6 to 21 fermions held together by a logarithmic potential in one dimension

N identical fermions move in the one-dimensional continuum at zero total momentum, with H = Σpᵢ²/2m + Σv(rᵢⱼ) over all pairs and v(r) = ln r. Units are ħ = m = 1. They have three spin states. Bound the bottom E of the spectrum when these hold 2 + 2 + 2, 3 + 3 + 3, 5 + 5 + 4 or 7 + 7 + 7 particles.

Bounds are rounded outwards (lower ones down, upper ones up), with each boson energy in the summary rounded up. Gaps come from the printed numbers.

Pairs. At zero total momentum H is the sum over pairs of ap² + v with a = 2/N (Hall–Post), so an even pair is above that operator's lowest even level, and an odd pair above its lowest odd one. Even pairs outnumber odd ones by at most Σ(column − row) over the Young diagram whose columns are the spin populations.
Stars. H is also half the sum, over each choice of a central particle, of the others moving independently around it in ap² + v with a = 1/(N − 1) (Lévy-Leblond). They must fill its levels by Pauli's rule. Let Fₙ be the sum of the lowest n, and F′ₙ the same for particles that must vanish at the centre, which see each odd level twice. A spin state with n particles then contributes [(N − n)Fₙ + nF′ₙ₋₁]/2.
Upper bounds come from determinants of oscillator orbitals, the lowest being exp(−r²/2s). With Q quanta, their internal kinetic energy is (Q + (1/2)(N − 1))/2s, and their potential energy is a sum of Talmi integrals Iₖ, the means of v in the densities r²ᵏ exp(−r²/2s). As v is concave in r², any tangent α + λr² lies above it, and that solvable problem bounds E from the same side (envelope theory).

N = 2 + 2 + 2. At a = 1/3 the even and odd levels are at least −1.080 and 0.495. The diagram gives 3, so at least 6 of the 15 pairs are odd, and E ≥ 9 × (−1.080) + 6 × 0.495 ≥ −6.75. At a = 1/5 the lowest states are at or above −1.335, 0.239 and 0.653, so E ≥ 6 F₂ + 3 F′₁ = 6 × (−1.096) + 3 × 0.239 ≥ −5.86. The determinant has Q = 3 and ⟨H⟩ = 2.75/s + (33/4)I₀ + (9/2)I₁ + (9/4)I₂. At s = 0.367, I₀, I₁, … ≈ −1.1364, −0.13638, 0.19696, so ⟨H⟩ ≈ 7.493 − 9.546 and E ≤ −2.05. The tangent at r = 0.898 has α ≈ −0.6076 and λ ≈ 0.6200, so E ≤ 15α + 5.5√(12λ) ≤ 5.89.

N = 3 + 3 + 3. At a = 2/9 the even and odd levels are at least −1.282 and 0.292. The diagram gives 0, so at least 18 of the 36 pairs are odd, and E ≥ 18 × (−1.282) + 18 × 0.292 ≥ −17.82. At a = 1/8 the lowest states are at or above −1.570, 0.004, 0.418 and 0.807, so E ≥ 9 F₃ + 4.5 F′₂ = 9 × (−1.148) + 4.5 × 0.008 ≥ −10.30. The determinant has Q = 9 and ⟨H⟩ = 6.5/s + (963/64)I₀ + (225/16)I₁ − (27/32)I₂ + (45/16)I₃ + (315/64)I₄. At s = 0.361, I₀, I₁, … ≈ −1.145, −0.1446, 0.1887, 0.3887, 0.5316, so ⟨H⟩ ≈ 18.01 − 15.71 and E ≤ 2.30. The tangent at r = 1.08 has α ≈ −0.4230 and λ ≈ 0.4287, so E ≤ 36α + 13√(18λ) ≤ 20.89.

N = 5 + 5 + 4. At a = 1/7 the even and odd levels are at least −1.503 and 0.071. The diagram gives −13, so at least 52 of the 91 pairs are odd, and E ≥ 39 × (−1.503) + 52 × 0.071 ≥ −55.0. At a = 1/13 the lowest states are at or above −1.813, −0.239, 0.175, 0.564, 0.779 and 1.007, so E ≥ 9 F₅ + 5 F′₄ + 5 F₄ + 2 F′₃ = 9 × (−0.534) + 5 × 0.650 + 5 × (−1.313) + 2 × 0.086 ≥ −8.0. The determinant has Q = 26 and ⟨H⟩ = 16.25/s + ⟨V⟩. At s = 0.357, ⟨H⟩ ≈ 45.52 − 20.79 and E ≤ 24.8. The tangent at r = 1.34 has α ≈ −0.2073 and λ ≈ 0.2785, so E ≤ 91α + 32.5√(28λ) ≤ 71.9.

N = 7 + 7 + 7. At a = 2/21 the even and odd levels are at least −1.706 and −0.132. The diagram gives −42, so at least 126 of the 210 pairs are odd, and E ≥ 84 × (−1.706) + 126 × (−0.132) ≥ −160.0. At a = 1/20 the lowest states are at or above −2.028, −0.454, −0.040, 0.349, 0.564, 0.791, 0.937 and 1.097, so E ≥ 21 F₇ + 10.5 F′₆ = 21 × 0.119 + 10.5 × 1.372 ≥ 16.9. The determinant has Q = 63 and ⟨H⟩ = 36.5/s + ⟨V⟩. At s = 0.348, ⟨H⟩ ≈ 104.9 − 13.0 and E ≤ 91.9. The tangent at r = 1.59 has α ≈ −0.03627 and λ ≈ 0.1978, so E ≤ 210α + 73√(42λ) ≤ 202.8.

Summary. The first bound puts every pair in the even level. The gap is between the best lower bound and the upper one, relative to the trial state's kinetic energy.
N | no Pauli rule | parity | stars | upper bound | gap
2 + 2 + 2 | −16.20 | −6.75 | −5.86 | −2.05 | 51% (stars)
3 + 3 + 3 | −46.16 | −17.82 | −10.30 | 2.30 | 70% (stars)
5 + 5 + 4 | −136.8 | −55.0 | −8.0 | 24.8 | 72% (stars)
7 + 7 + 7 | −358.3 | −160.0 | 16.9 | 91.9 | 71% (stars)
Subtracting the energy of a Gaussian state of as many bosons proves that antisymmetry costs at least −5.86 + 15.46 = 9.60 for N = 6, −10.30 + 44.41 = 34.11 for N = 9, −8.0 + 132.3 = 124.3 for N = 14 and 16.9 + 348.0 = 364.9 for N = 21.